The transverse-field Ising model on a 3×4 grid, at Γ = 2

With Pauli matrices on 12 sites, H = C − Γ Σ Xᵢ and C = Σ J ZᵢZⱼ over 17 bonds:
J = 2 on 1–2, 3–4, 9–10, 11–12
J = 1 on 1–5, 2–3, 4–8, 5–6, 5–9, 7–8, 8–12, 10–11
J = −1 on 2–6, 3–7, 6–7, 6–10, 7–11
Bound the lowest energy E₀.

Bounds are rounded outwards (lower ones down, upper ones up), and the values g(b) are rounded down before they are summed. Errors come from the printed bounds.

C is least, −15, in 6 configurations, such as {1,3,7,8,9,11} down, which frustrates 5–6, 6–7, 7–8. So −15 − 12×2 = −39 ≤ E₀ ≤ −24, the energy with every X = 1. Give each site half of its bonds' energy, of size at most ½Σ|J|. Xᵢ anticommutes with that, so E₀ ≥ −6×√(2² + 1.5²) − 6×√(2² + 2²) ≥ −31.971.

No off-diagonal element is positive, so E₀ ≥ min Hψ/ψ over configurations, for any ψ > 0 (Barta). Take ψ = r^(C/2) with r = 0.798. If flipping site i raises C by 2bᵢ, then Hψ/ψ = Σ g(bᵢ) with g(b) = −b/2 − 2×0.798ᵇ, which is at least −2.812 at b = 4, −2.517 at 3, −2.274 at 2, −2.096 at 1, −2 at 0, −2.007 at −1, −2.141 at −2, −2.436 at −3, −2.932 at −4. The worst configuration at each value of C:
C | configurations | down spins of the worst | Hψ/ψ
−15 | 6 | {1,3,7,8,9,11} | 4g(4) + 4g(3) + 2g(1) + 2g(0) ≥ −29.508
−13 | 22 | {1,3,7,9,11} | 4g(4) + 2g(3) + g(2) + 3g(1) + g(0) + g(−1) ≥ −28.851
−11 | 84 | {1,3,6,8,9,11} | 6g(3) + 4g(2) + 2g(−2) ≥ −28.48
−9 | 192 | {2,4,5,6,10} | 3g(4) + 3g(3) + g(1) + 3g(0) + g(−1) + g(−3) ≥ −28.526
−7 | 268 | {1,3,7,8,9} | 2g(4) + 3g(3) + g(2) + 2g(1) + g(0) + g(−1) + g(−2) + g(−4) ≥ −28.721
−5 | 400 | {1,3,7,9} | 2g(4) + 2g(3) + g(2) + 2g(1) + 2g(0) + g(−1) + g(−3) + g(−4) ≥ −28.499
−3 | 550 | {2,5,6,7,10} | 2g(4) + 2g(3) + g(2) + g(1) + g(0) + g(−1) + 2g(−2) + 2g(−3) ≥ −28.189
−1 | 526 | {2,4,5,6,7} | g(4) + 2g(3) + g(2) + 2g(1) + 2g(0) + g(−1) + g(−3) + 2g(−4) ≥ −28.619
1 | 526 | {1,3,6,7} | g(4) + g(3) + 2g(2) + 2g(1) + g(0) + g(−1) + 2g(−3) + 2g(−4) ≥ −28.812
3 | 550 | {1,7,9} | 2g(3) + 2g(2) + g(1) + g(0) + g(−1) + g(−2) + 2g(−3) + 2g(−4) ≥ −28.562
5 | 400 | {2,5,6,7} | g(4) + g(3) + g(1) + 2g(0) + 2g(−1) + g(−2) + 2g(−3) + 2g(−4) ≥ −28.316
7 | 268 | {2,6,7} | g(4) + g(2) + g(1) + g(0) + 2g(−1) + g(−2) + 3g(−3) + 2g(−4) ≥ −28.509
9 | 192 | {1,6,7} | g(3) + g(1) + 3g(0) + g(−1) + 3g(−3) + 3g(−4) ≥ −28.724
11 | 84 | {5,6,7,8} | 2g(1) + 4g(−1) + 2g(−2) + 4g(−4) ≥ −28.23
13 | 22 | {5,6,7} | g(1) + g(0) + 3g(−1) + g(−2) + 2g(−3) + 4g(−4) ≥ −28.858
15 | 6 | {6,7} | 2g(0) + 2g(−1) + 4g(−3) + 4g(−4) ≥ −29.486
So Barta's bound is E₀ ≥ −29.508.

The eigenvector certifies −27.44712 ≤ E₀ ≤ −27.44711. It has mean X ≈ 0.86, and weight ≈ 0.051 on the 6 minima of C. Optimized Barta and Rayleigh bounds, with sizes counted after symmetry, and errors from that upper end relative to the 3.44711 that it gains below −24:
  log ψ ∝ C (1 parameter): −29.499 (60%) and −27.366 (2.4%)
  a weight per bond (6 parameters): −29.198 (51%) and −27.372 (2.2%)
  + ZᵢZⱼ at distance 2 (13 parameters, 0.2 s): −28.014 (16%) and −27.435 (0.35%)
  + all ZᵢZⱼ (22 parameters, 0.1 s): −27.723 (8.0%) and −27.4453 (0.053%)
  + any function of each bᵢ (26 parameters, 0.2 s): −27.605 (4.6%) and −27.4463 (0.023%)
Minimizing ⟨H⟩ subject only to ⟨O†O⟩ ≥ 0 needs no enumeration. It gives −27.712 (7.7%; 70 moments) with O spanned by 1 and single Paulis, −27.712 (7.7%; 143 moments) with bond ZZ too and −27.465 (0.52%; 870 moments, 0.9 s) with all bond strings.

The two simple lower bounds at other fields, each retuned, with wC shared out among the sites and the rest bounded by C's minimum:
Γ | w | anticommutation ≥ | r | Barta ≥ | E₀ ≤
0.25 | 0.15 | −17.12 | 0.474 | −15.90 | −15.49
1 | 0.6 | −23.45 | 0.685 | −20.54 | −18.71
3 | 1 | −41.76 | 0.8535 | −39.95 | −38.35
10 | 1 | −121.86 | 0.9515 | −121.28 | −120.72